¹⁵⁴Hf in the g7/2–d5/2–d3/2–h11/2–s1/2 shell model with a contact force

¹⁵⁴Hf is modelled as 22 protons outside an inert ¹³²Sn core, in the finite basis of the orbits 0g7/2, 1d5/2, 1d3/2, 0h11/2 and 2s1/2 at ε = 0, 1, 2.4, 2.8 and 3 MeV. They interact only through the contact force −C b³ δ(r₁ − r₂), for oscillator orbitals of length b, with C = 60 MeV. Bound the ground-state energy E, the lowest of 3,705,316 levels.

Bounds are rounded outwards (lower ones down, upper ones up). Gaps come from the printed numbers, and each set of other percentages is rounded to sum to 100%, counting any unlisted rest.

Some diagonal elements of the interaction V, in MeV:
d3/2–d3/2, J = 0, 2: −1.40, −0.28
d3/2–h11/2, J = 4…7: 0, −0.12, 0, −0.38
d3/2–s1/2, J = 1, 2: 0, −0.36
h11/2–h11/2, J = 0, 2, 4, 6, 8, 10: −2.84, −0.70, −0.37, −0.23, −0.15, −0.09
h11/2–s1/2, J = 5, 6: −0.28, 0
s1/2–s1/2, J = 0: −1.92
Between J = 0 pairs in g7/2, d5/2, d3/2, h11/2, s1/2, V ≈ [−2.30, −1.09, −0.89, −2.43, −0.55; −1.09, −2.10, −1.71, −1.26, −0.78; −0.89, −1.71, −1.40, −1.03, −0.64; −2.43, −1.26, −1.03, −2.84, −0.64; −0.55, −0.78, −0.64, −0.64, −1.92].

Average over all determinants of (g7/2)⁸ (d5/2)⁶ (d3/2)⁴ (h11/2)⁴. Pair counts times means of the unrounded V are 28·(−0.3281) for g7/2–g7/2, 48·(−0.1571) for g7/2–d5/2, 32·(−0.1571) for g7/2–d3/2, 32·(−0.2480) for g7/2–h11/2, 15·(−0.4196) for d5/2–d5/2, 24·(−0.3497) for d5/2–d3/2, 24·(−0.1485) for d5/2–h11/2, 6·(−0.4662) for d3/2–d3/2, 16·(−0.1485) for d3/2–h11/2 and 6·(−0.2582) for h11/2–h11/2. With Σε = 26.8, this centroid gives E ≤ −27.86.

H is the sum over 231 pairs of V + (ε₁ + ε₂)/21, whose lowest eigenvalues are at least −6.706 (J = 0⁺), −2.217 (J = 2⁺), −1.992 (J = 0⁺), −1.209 (J = 4⁺), −1.160 (J = 0⁺), −0.776 (J = 2⁺), −0.701 (J = 9⁻), −0.649 (J = 3⁻) and −0.570 (J = 6⁺). So E ≥ 231·(−6.706) ≥ −1549.09. By Yang's bound one pair state holds at most 22·12/(2·32) = 33/8 pairs, so filling the multiplets gives E ≥ (33/8)·(−6.706) + (165/8)·(−2.217) + (33/8)·(−1.992) + (297/8)·(−1.209) + (33/8)·(−1.160) + (165/8)·(−0.776) + (627/8)·(−0.701) + (231/8)·(−0.649) + 33·(−0.570) ≥ −239.77.

Minimizing ⟨H⟩ over two-body density matrices that obey necessary conditions gives a lower bound. Coupled to good angular momentum, the matrix has 160 entries. D, Q and G require ⟨O†O⟩ ≥ 0 for O = aa, a†a† and a†a, and T1 and T2 require ⟨O†O + OO†⟩ ≥ 0 for a†a†a† and a†a†a, in blocks labelled by the rank and parity of O. Where a row's optimum clearly violates a block not yet imposed, one is named.
conditions | blocks, largest size | E ≥ | gap | violated eigenvalue | time
D | 17, 9 | −1549.030 | 11636% | G(1⁺): −15 | 50 ms
DQ | 34, 9 | −311.719 | 2090% | G(1⁺): −2.8 | 80 ms
DG | 37, 14 | −41.644 | 6.3% | Q(0⁺): −0.57 | 0.2 s
DQG | 54, 14 | −41.088 | 2.1% | T2(11/2⁻): −0.14 | 0.2 s
+T1 | 81, 37 | −41.088 | 2.1% | T2(11/2⁻): −0.14 | 1 s
+T2 | 112, 118 | −40.849 | 0.21% | – | 18 s
From above, Hartree–Fock (0.3 s) gives −29.145 and seniority 0 (71 states, 0.1 s) gives −40.822. So −40.849 ≤ E ≤ −40.822 MeV, with the lower bound from the +T2 row, whose own certificate isn't printed. Gaps to that upper bound are shares of 12.962 MeV, the trial state's gain below the centroid, and include that state's own error.

In the trial state, the DQG certificate's squares make up its gap of 0.266 MeV (Q 61%, G 39%). Of its 20 G blocks, these matter most. Listed, from unrounded values, are the lowest eigenvalue at the DQ optimum, the MeV lost if the block is dropped, its squares' value in the trial state, and the main transitions in its leading square.
block | eigenvalue | loss | value | transitions
(1⁺) | −2.79 | 15 | 0.002 | 42% h11/2→h11/2, 37% d5/2→d5/2, 6% d3/2→d5/2
(3⁺) | −2.71 | 1.4 | 0.004 | 25% h11/2→h11/2, 23% d5/2→d5/2, 13% g7/2→g7/2
(7⁺) | −2.49 | 0.17 | 0 | 82% h11/2→h11/2, 18% g7/2→g7/2
(5⁺) | −2.53 | 0.16 | <0.001 | 78% h11/2→h11/2, 10% d5/2→d5/2, 7% d5/2→g7/2
(2⁻) | −2.42 | 0.087 | 0.01 | 81% h11/2→g7/2, 19% g7/2→h11/2
(3⁻) | −2.48 | 0.051 | 0.02 | 42% h11/2→g7/2, 36% h11/2→d5/2, 14% d5/2→h11/2
(4⁻) | −2.60 | 0.036 | 0.01 | 31% h11/2→d3/2, 25% h11/2→g7/2, 20% d3/2→h11/2
(6⁻) | −2.63 | 0.026 | 0.01 | 22% h11/2→g7/2, 21% s1/2→h11/2, 18% h11/2→s1/2

The orbits' occupations (uncertified), and the number of pairs in the fullest J = 0 state, with I the total spin:
optimum | g7/2 | d5/2 | d3/2 | h11/2 | s1/2 | pairs | ⟨I²⟩
DQ | 5.65 | 4.14 | 2.64 | 8.27 | 1.30 | 45.37 | −1539.1
DQG | 7.08 | 5.03 | 2.77 | 6.17 | 0.95 | 3.64 | 0.005
+T1 | 7.08 | 5.03 | 2.77 | 6.17 | 0.95 | 3.64 | 0.005
+T2 | 7.06 | 4.95 | 2.68 | 6.35 | 0.96 | 3.70 | 0.05
Hartree–Fock | 8.00 | 5.97 | 3.93 | 4.00 | 0.10 | 1.00 | 20.6
seniority 0 | 7.04 | 4.94 | 2.67 | 6.38 | 0.96 | 3.71 | 0

With ⟨H⟩ ≤ −40.82 added, the last rung proves that the lowest state has, on average, 6.90 to 7.20 nucleons in g7/2, 4.78 to 5.13 in d5/2, 2.48 to 2.86 in d3/2, 6.06 to 6.64 in h11/2 and 0.80 to 1.13 in s1/2. So d3/2 holds at least 1.14 fewer than the 4 of simple filling.